Spin-polarized electrons in a Landau level at ν = 1/2 with V₁ and V₃ repulsion: bounds in the thermodynamic limit

Spin-polarized electrons are restricted to a Landau level of the infinite plane, at filling ν = 1/2. Pairs of relative angular momentum m have the energies V₁ = 0.5 and V₃ = 1, and the others none. The magnetic length is 1. Bound e, the least energy per particle of a translation-invariant state.

Bounds are rounded outwards (lower ones down, upper ones up). Gaps come from the printed numbers.

Uniform Hartree–Fock has e₀ = 2ν Σ V_m = 1.5. Fourier components b_G of the local filling add Σ b_G² U(G)/(2ν), where U = 4 Σ V_m L_m(G²) exp(−G²/2) = (6 − 14 G² + 6 G⁴ − (2/3) G⁶) exp(−G²/2). These periodic states (the crystals are triangular), averaged over translations, bound e from above. Each shows its first shells with |b_G| > 0.002, with U at the unrounded G, and r collects the other shells and the rounding.
Stripes of wave number 1.15, G ≈ 1.15, 3.45, 5.75: e₀ + 1·[2·0.318²·(−1.839) + 2·0.106²·(−1.132) + 2·0.064²·(−0.001) + r] ≤ 1.102, with r ≈ −0.0008.
Electron crystal, G ≈ 1.90, 3.30, 5.04: e₀ + 1·[6·0.199²·0.382 + 6·0.043²·(−1.278) + 12·0.005²·(−0.023) + r] ≤ 1.577, with r ≈ 0.0001.
Two-electron bubbles, G ≈ 1.35, 2.33, 2.69: e₀ + 1·[6·0.173²·(−1.467) + 6·0.045²·0.004 + 6·0.068²·(−0.913) + r] ≤ 1.185, with r ≈ −0.027.
Three-electron bubbles, G ≈ 1.10, 1.90, 2.20: e₀ + 1·[6·0.169²·(−1.822) + 6·0.053²·0.382 + 6·0.066²·0.286 + r] ≤ 1.186, with r ≈ −0.016.

The pair projector on m has the Fourier transform 4π L_m(q²) exp(−q²/2), with Laguerre's L_m. A positive-definite interaction costs at least its Hartree energy less its self-energy, which for that projector is ν − (−1)^m per particle. Pairs with even m don't occur, so their energies can be changed freely, and the others can be lowered. So use any pair energies w_m with w_m ≤ V_m for odd m and P(x) = Σ w_m L_m(x) ≥ 0 for x = q² ≥ 0. Then e ≥ −(1/2) Σ_even w_m + (3/2) Σ_odd w_m.
With w₀, …, w₄ = 1, 0.5, 0.45, 0.26, 0.13, Σ w_m L_m(x) = 2.34 − 2.7 x + 2.01 x²/2! − 0.78 x³/3! + 0.13 x⁴/4!. An exact root count shows P ≥ 0, with local minima of 0.0035 at q ≈ 1.45 and 0.0035 at q ≈ 3.15. So e ≥ (−1/2)·1.58 + (3/2)·0.76 ≥ 0.350.

The table gives the best such bound, with w_m to six places, as more m are used, so its rows are separate certificates that can beat the more coarsely rounded working above. It also describes the dual optimum (uncertified): the rings where P = 0, which carry all its structure factor, and its pairs per particle in each channel, which would be 1 without correlations.
m ≤ | e ≥ | gap | first rings, q | pairs, m = 1, 3, … | time
0 | 0.000 | 277% | – | – | 7 ms
2 | 0.000 | 277% | – | – | 0.4 s
4 | 0.351 | 189% | 1.45, 3.15 | 0.70, 0 | 0.3 s
6 | 0.351 | 189% | 1.45, 3.15 | 0.70, 0, 2.94 | 0.5 s
8 | 0.352 | 188% | 1.44, 3.15 | 0.70, 0, 2.90, 0.43 | 0.5 s
12 | 0.363 | 186% | 1.42, 2.93, 3.25 | 0.73, 0, 2.71, 0.55 | 0.5 s
20 | 0.373 | 183% | 1.41, 3.01, 3.47 | 0.75, 0, 2.54, 0.85 | 0.4 s
32 | 0.373 | 183% | 1.40, 3.01, 3.48 | 0.75, 0, 2.54, 0.85 | 0.7 s
So 0.373 ≤ e ≤ 1.102, with the lower bound from the row m ≤ 20, whose own certificate isn't printed. Gaps are shares of e₀ − 1.102 = 0.398, and include the trial state's error.

Other fillings, with m ≤ 20:
ν | e ≥ | e ≤ | best state tried
1/6 | 0.000 | 0 | Laughlin 1/5 with quasiholes
1/4 | 0.000 | 0.275 | two-electron bubbles
1/3 | 0.031 | 0.449 | two-electron bubbles
2/5 | 0.160 | 0.717 | two-electron bubbles